Frustration among nine commuting Pauli strings on four qubits

Each site has a spin ½ with Pauli matrices X, Y, Z, and a string is a product of these. Using the relations among its commuting terms, find the lowest eigenvalue E₀ of
  (a) H = −X₁Y₂ − Z₃Z₄ − Y₁Z₂Z₃ − X₁Y₃X₄ + Y₂Y₃X₄ − Y₂X₃Y₄ − X₁Y₂Z₃Z₄ − Z₁Z₂Y₃Y₄ − Y₁X₂X₃X₄
  (b) H = −2X₁X₂ − Z₃X₄ + Z₁Y₂Z₃ + Y₁Z₂Z₃ + 2Z₁Y₂X₄ − 2X₁Y₃Z₄ − X₂Y₃Z₄ + 2X₂X₃Y₄ − 2Y₁Y₂X₃Z₄
  (c) H = 2X₁X₂ + Z₃X₄ + 2Z₁Y₂X₄ − 2X₁Y₃Z₄ − 2X₁X₃Y₄ − X₂Y₃Z₄ − 2X₁X₂Z₃X₄ − 2Y₁Y₂Y₃Y₄ − 2Y₁Y₂X₃Z₄
  (d) H = −2Y₁X₂ − Z₃X₄ − X₁Y₂X₄ + 2Z₁Z₂X₄ − Y₁Y₃Z₄ − 2Y₁X₃Y₄ − X₂Y₃Z₄ − 2X₂X₃Y₄ − 2Z₁Y₂Y₃Y₄

(a) Give each string the sign that H favours: g₁ = X₁Y₂, g₂ = Z₃Z₄, g₃ = Y₁Z₂Z₃, g₄ = X₁Y₃X₄, g₅ = −Y₂Y₃X₄, g₆ = Y₂X₃Y₄, g₇ = X₁Y₂Z₃Z₄, g₈ = Z₁Z₂Y₃Y₄, g₉ = Y₁X₂X₃X₄. With the projectors uₖ = (1 − gₖ)/2,
  H = −9 + 2u₁ + 2u₂ + 2u₃ + 2u₄ + 2u₅ + 2u₆ + 2u₇ + 2u₈ + 2u₉.

Where a product is −1, at least one factor is −1. Among the frustrated products are
  g₂g₅g₆ = (−Y₂X₃Y₄)(Y₂X₃Y₄) = −1, so u₂ + u₅ + u₆ ≥ 1
  g₇g₈g₉ = (−Y₁X₂X₃X₄)(Y₁X₂X₃X₄) = −1, so u₇ + u₈ + u₉ ≥ 1
With weights 2 and 2 they add up to 2u₂ + 2u₅ + 2u₆ + 2u₇ + 2u₈ + 2u₉ ≥ 4. No coefficient exceeds H's, so E₀ ≥ −9 + 4 = −5.

The strings g₁, g₂, g₃ and g₄ are independent, so some state has g₁ = g₂ = g₃ = g₄ = 1. In it
  g₅ = −g₁g₄ = −1
  g₆ = g₁g₂g₄ = 1
  g₇ = g₁g₂ = 1
  g₈ = g₂g₃g₄ = 1
  g₉ = −g₁g₃g₄ = −1
It pays for g₅ and g₉, and has energy −9 + 2 + 2 = −5. The bounds meet, so E₀ = −5.

(b) Let g₁ = X₁X₂, g₂ = Z₃X₄, g₃ = −Z₁Y₂Z₃, g₄ = −Y₁Z₂Z₃, g₅ = −Z₁Y₂X₄, g₆ = X₁Y₃Z₄, g₇ = X₂Y₃Z₄, g₈ = −X₂X₃Y₄, g₉ = Y₁Y₂X₃Z₄. Then
  H = −14 + 4u₁ + 2u₂ + 2u₃ + 2u₄ + 4u₅ + 4u₆ + 2u₇ + 4u₈ + 4u₉.

Among the frustrated products are
  g₃g₆g₉ = (−Y₁Y₂X₃Z₄)(Y₁Y₂X₃Z₄) = −1, so u₃ + u₆ + u₉ ≥ 1
  g₄g₇g₉ = (−Y₁Y₂X₃Z₄)(Y₁Y₂X₃Z₄) = −1, so u₄ + u₇ + u₉ ≥ 1
With weights 2 and 2 they add up to 2u₃ + 2u₄ + 2u₆ + 2u₇ + 4u₉ ≥ 4, so E₀ ≥ −14 + 4 = −10.

The strings g₁, g₂, g₃ and g₆ are independent, so some state has g₁ = g₂ = g₃ = g₆ = 1. In it
  g₄ = g₁g₃ = 1
  g₅ = g₂g₃ = 1
  g₇ = g₁g₆ = 1
  g₈ = g₁g₂g₆ = 1
  g₉ = −g₃g₆ = −1
It pays for g₉, and has energy −14 + 4 = −10. The bounds meet, so E₀ = −10.

(c) Let g₁ = −X₁X₂, g₂ = −Z₃X₄, g₃ = −Z₁Y₂X₄, g₄ = X₁Y₃Z₄, g₅ = X₁X₃Y₄, g₆ = X₂Y₃Z₄, g₇ = X₁X₂Z₃X₄, g₈ = Y₁Y₂Y₃Y₄, g₉ = Y₁Y₂X₃Z₄. Then
  H = −16 + 4u₁ + 2u₂ + 4u₃ + 4u₄ + 4u₅ + 2u₆ + 4u₇ + 4u₈ + 4u₉.

Among the frustrated products are
  g₁g₄g₆ = (−X₂Y₃Z₄)(X₂Y₃Z₄) = −1, so u₁ + u₄ + u₆ ≥ 1
  g₂g₈g₉ = (−Y₁Y₂X₃Z₄)(Y₁Y₂X₃Z₄) = −1, so u₂ + u₈ + u₉ ≥ 1
  g₃g₄g₈ = (−Y₁Y₂Y₃Y₄)(Y₁Y₂Y₃Y₄) = −1, so u₃ + u₄ + u₈ ≥ 1
With weights 2, 2 and 2 they add up to 2u₁ + 2u₂ + 2u₃ + 4u₄ + 2u₆ + 4u₈ + 2u₉ ≥ 6, so E₀ ≥ −16 + 6 = −10.

The strings g₁, g₂, g₃ and g₄ are independent, so some state has g₁ = g₂ = g₃ = g₄ = 1. In it
  g₅ = g₂g₄ = 1
  g₆ = −g₁g₄ = −1
  g₇ = g₁g₂ = 1
  g₈ = −g₃g₄ = −1
  g₉ = g₂g₃g₄ = 1
It pays for g₆ and g₈, and has energy −16 + 2 + 4 = −10. The bounds meet, so E₀ = −10.

(d) Let g₁ = Y₁X₂, g₂ = Z₃X₄, g₃ = X₁Y₂X₄, g₄ = −Z₁Z₂X₄, g₅ = Y₁Y₃Z₄, g₆ = Y₁X₃Y₄, g₇ = X₂Y₃Z₄, g₈ = X₂X₃Y₄, g₉ = Z₁Y₂Y₃Y₄. Then
  H = −14 + 4u₁ + 2u₂ + 2u₃ + 4u₄ + 2u₅ + 4u₆ + 2u₇ + 4u₈ + 4u₉.

Among the frustrated products are
  g₁g₃g₄ = (Z₁Z₂X₄)(−Z₁Z₂X₄) = −1, so u₁ + u₃ + u₄ ≥ 1
  g₂g₅g₆ = (−Y₁X₃Y₄)(Y₁X₃Y₄) = −1, so u₂ + u₅ + u₆ ≥ 1
  g₄g₇g₉ = (−Z₁Y₂Y₃Y₄)(Z₁Y₂Y₃Y₄) = −1, so u₄ + u₇ + u₉ ≥ 1
With weights 2, 2 and 2 they add up to 2u₁ + 2u₂ + 2u₃ + 4u₄ + 2u₅ + 2u₆ + 2u₇ + 2u₉ ≥ 6, so E₀ ≥ −14 + 6 = −8.

The strings g₁, g₂, g₃ and g₅ are independent, so some state has g₁ = g₂ = 1, g₃ = g₅ = −1. In it
  g₄ = −g₁g₃ = 1
  g₆ = −g₂g₅ = 1
  g₇ = g₁g₅ = −1
  g₈ = −g₁g₂g₅ = 1
  g₉ = g₃g₅ = 1
It pays for g₃, g₅ and g₇, and has energy −14 + 2 + 2 + 2 = −8. The bounds meet, so E₀ = −8.